Barta's bound for the XXZ model on an open chain of 6

For 6 spins 1/2, H = Σ (SᵢˣSⱼˣ + SᵢʸSⱼʸ + 0.5 SᵢᶻSⱼᶻ) over 5 bonds: 1–2, 2–3, 3–4, 4–5, 5–6. Bound the lowest energy E with total Sᶻ = 0, and the step from E to the lowest energy with Sᶻ = 1.

Bounds are rounded outwards (lower ones down, upper ones up) unless marked “about”, and the stars' minima are rounded down. Errors and the step's range come from the printed bounds.

Rotating the sublattice {1,3,5} by π about z (Marshall) makes every exchange element −1/2, so E ≥ min Hψ/ψ for any ψ > 0 on the 20 configurations with 3 spins down. If a counts antiparallel bonds, ψ = 1 has Hψ/ψ = 0.625 − 0.75a. As a is at most 5 and averages 5×2×3×3/(6×5) = 3, −3.125 ≤ E ≤ −1.625.

Take ψ = tᵃ with t = 1.3. Exchanging an antiparallel bond's spins adds −½t^(the change in a) to the diagonal energy. The worst configuration at each a:
a | configurations | down spins of the worst | Hψ/ψ
5 | 2 | {1,3,5} | −0.625 − ½(2t⁻¹ + 3t⁻²) ≥ −2.282
4 | 4 | {2,3,5} | −0.375 − ½(t + 1 + t⁻¹ + t⁻²) ≥ −2.206
3 | 8 | {1,4,5} | −0.125 − ½(t² + 2t) ≥ −2.270
2 | 4 | {2,3,4} | 0.125 − ½(t² + t) ≥ −1.370
1 | 2 | {1,2,3} | 0.375 − ½(t²) ≥ −0.470
So E ≥ −2.282. Raising t worsens the row a = 3, and lowering it a = 5. Numerically, those values of a hold 24% and 32% of the true state's weight.

For comparison, a star of d bonds with Sᶻ = m has its lowest level at −Δ/4 − ½√((d+1)²/4 + (Δ² − 1)m²) if |m| ≤ (d − 1)/2, where Δ = 0.5 is the zz coupling. Its polarized states, at Δd/4, lie higher. H is the sum of the stars of 1 and 2 bonds around {1,3,5}, with the minima −0.125 − 2/4 and −0.125 − ½√(1.5² − 0.75×0.5²), so E ≥ −0.625 − 2×0.844 = −2.313.

The eigenvector certifies −2.097888 ≤ E ≤ −2.097887. Barta's and Rayleigh's bounds, each optimized, with parameters counted after symmetry and errors relative to that upper end:
  tᵃ (1 parameter): −2.277 (8.5%) and −2.028 (3.3%)
  a factor per bond (3 parameters): −2.137 (1.9%) and −2.0922 (0.27%)
  + pairs at distance 2 (5 parameters): −2.125 (1.3%) and −2.09744 (0.021%)
  + all pairs (6 parameters): −2.097888 (<0.001%) and −2.097887 (<0.001%)
Rayleigh's best t is about 1.538, and at its unrounded value Barta's bound is about −2.8.

With 2 spins down, such functions give [−1.744489, −1.744488]. So by them alone the step lies between −1.744489 + 2.097887 = 0.353398 and −1.744488 + 2.097888 = 0.3534. That sector's eigenvector certifies [−1.744489, −1.744488], and the two eigenvectors put the difference in [0.353398, 0.3534].